Kambe's coupling scheme for a Heisenberg magnet on a graph of six sites and 13 bonds

Site i has spin sᵢ and spin vector Sᵢ (ħ = 1). Find the lowest eigenvalue E₀, and the fields h at which the magnetization jumps when −hΣᵢ Sᵢᶻ is added, for
  (a) H = 3S₁·S₂ + 6S₁·S₃ + 6S₁·S₄ + 6S₁·S₅ + 3S₁·S₆ + 6S₂·S₃ + 6S₂·S₄ + 6S₂·S₅ + 3S₂·S₆ + 3S₃·S₆ + 2S₄·S₅ + 3S₄·S₆ + 3S₅·S₆, with all spins 1/2
  (b) H = S₁·S₂ + 2S₁·S₃ + 2S₁·S₄ + 2S₁·S₅ + S₁·S₆ + 2S₂·S₃ + 2S₂·S₄ + 2S₂·S₅ + S₂·S₆ + S₃·S₆ + 2S₄·S₅ + S₄·S₆ + S₅·S₆, with all spins 1/2
  (c) H = S₁·S₂ + 6S₁·S₃ + 6S₁·S₄ + 6S₁·S₅ + 3S₁·S₆ + 6S₂·S₃ + 6S₂·S₄ + 6S₂·S₅ + 3S₂·S₆ + 3S₃·S₆ − S₄·S₅ + 3S₄·S₆ + 3S₅·S₆, with spin 1/2 on sites 1, 2, 4, 5 and 6; 5/2 on site 3
  (d) H = 5S₁·S₂ − S₁·S₃ − S₁·S₄ − S₁·S₅ + 3S₁·S₆ − S₂·S₃ − S₂·S₄ − S₂·S₅ + 3S₂·S₆ + 3S₃·S₆ + S₄·S₅ + 3S₄·S₆ + 3S₅·S₆, with all spins 1/2

(a) Let A = S₁ + S₂, B = S₄ + S₅, C = S₃ + B, D = A + C, S = D + S₆. Then
  H = 3S₁·S₂ + 2S₄·S₅ + 6A·C + 3D·S₆ = −(3/2)A² + B² − 3C² + (3/2)D² + (3/2)S² − 39/8.
These squares commute, a group of spin p has the square p(p + 1), and only the triangle rule ties their spins. For each spin of each group, keep the least sum of the terms within it, with the spins of its two parts that reach it:
  For A, spin 0 gives 0; 1 gives −3
  For B, spin 0 gives 0; 1 gives 2
  For C, spin 1/2 from (1/2, 0) gives −9/4; 3/2 from (1/2, 1) gives 2 − 45/4 = −37/4
  For D, spin 1/2 from (1, 3/2) gives −3 − 37/4 + 9/8 = −89/8; 3/2 from (1, 3/2) gives −3 − 37/4 + 45/8 = −53/8; 5/2 from (1, 3/2) gives −3 − 37/4 + 105/8 = 7/8
  For S, spin 0 from (1/2, 1/2) gives −89/8; 1 from (1/2, 1/2) gives −89/8 + 3 = −65/8; 2 from (3/2, 1/2) gives −53/8 + 9 = 19/8; 3 from (5/2, 1/2) gives 7/8 + 18 = 151/8

So E₀ = −89/8 − 39/8 = −16, at total spin 0. Minimizing each square separately would give −18, 13% too low. The slopes of the lower convex hull of the last line are the fields: the magnetization jumps to 1 at h = 3, to 2 at h = 21/2 and to 3 at h = 33/2.

(b) With the same groups,
  H = S₁·S₂ + 2S₄·S₅ + 2A·C + D·S₆ = −(1/2)A² + B² − C² + (1/2)D² + (1/2)S² − 21/8.
The least partial sums are
  For A, spin 0 gives 0; 1 gives −1
  For B, spin 0 gives 0; 1 gives 2
  For C, spin 1/2 from (1/2, 0) gives −3/4; 3/2 from (1/2, 1) gives 2 − 15/4 = −7/4
  For D, spin 1/2 from (1, 3/2) gives −1 − 7/4 + 3/8 = −19/8; 3/2 from (1, 3/2) gives −1 − 7/4 + 15/8 = −7/8; 5/2 from (1, 3/2) gives −1 − 7/4 + 35/8 = 13/8
  For S, spin 0 from (1/2, 1/2) gives −19/8; 1 from (1/2, 1/2) gives −19/8 + 1 = −11/8; 2 from (3/2, 1/2) gives −7/8 + 3 = 17/8; 3 from (5/2, 1/2) gives 13/8 + 6 = 61/8

So E₀ = −19/8 − 21/8 = −5, at total spin 0. Minimizing each square separately would give −7, 40% too low. The magnetization jumps to 1 at h = 1, to 2 at h = 7/2 and to 3 at h = 11/2.

(c) With the same groups,
  H = S₁·S₂ − S₄·S₅ + 6A·C + 3D·S₆ = −(5/2)A² − (1/2)B² − 3C² + (3/2)D² + (3/2)S² − 9/8.
The least partial sums are
  For A, spin 0 gives 0; 1 gives −5
  For B, spin 0 gives 0; 1 gives −1
  For C, spin 3/2 from (5/2, 1) gives −1 − 45/4 = −49/4; 5/2 from (5/2, 1) gives −1 − 105/4 = −109/4; 7/2 from (5/2, 1) gives −1 − 189/4 = −193/4
  For D, spin 1/2 from (1, 3/2) gives −5 − 49/4 + 9/8 = −129/8; 3/2 from (1, 5/2) gives −5 − 109/4 + 45/8 = −213/8; 5/2 from (1, 7/2) gives −5 − 193/4 + 105/8 = −321/8; 7/2 from (1, 7/2) gives −5 − 193/4 + 189/8 = −237/8; 9/2 from (1, 7/2) gives −5 − 193/4 + 297/8 = −129/8
  For S, spin 0 from (1/2, 1/2) gives −129/8; 1 from (3/2, 1/2) gives −213/8 + 3 = −189/8; 2 from (5/2, 1/2) gives −321/8 + 9 = −249/8; 3 from (5/2, 1/2) gives −321/8 + 18 = −177/8; 4 from (7/2, 1/2) gives −237/8 + 30 = 3/8; 5 from (9/2, 1/2) gives −129/8 + 45 = 231/8

So E₀ = −249/8 − 9/8 = −129/4, at total spin 2. Minimizing each square separately would give −213/4, 65% too low. The magnetization jumps to 3 at h = 9, to 4 at h = 45/2 and to 5 at h = 57/2.

(d) With the same groups,
  H = 5S₁·S₂ + S₄·S₅ − A·C + 3D·S₆ = 3A² + (1/2)B² + (1/2)C² − 2D² + (3/2)S² − 45/8.
The least partial sums are
  For A, spin 0 gives 0; 1 gives 6
  For B, spin 0 gives 0; 1 gives 1
  For C, spin 1/2 from (1/2, 0) gives 3/8; 3/2 from (1/2, 1) gives 1 + 15/8 = 23/8
  For D, spin 1/2 from (0, 1/2) gives 3/8 − 3/2 = −9/8; 3/2 from (0, 3/2) gives 23/8 − 15/2 = −37/8; 5/2 from (1, 3/2) gives 6 + 23/8 − 35/2 = −69/8
  For S, spin 0 from (1/2, 1/2) gives −9/8; 1 from (3/2, 1/2) gives −37/8 + 3 = −13/8; 2 from (5/2, 1/2) gives −69/8 + 9 = 3/8; 3 from (5/2, 1/2) gives −69/8 + 18 = 75/8

So E₀ = −13/8 − 45/8 = −29/4, at total spin 1. Minimizing each square separately would give −91/4, 214% too low. The magnetization jumps to 2 at h = 2 and to 3 at h = 9.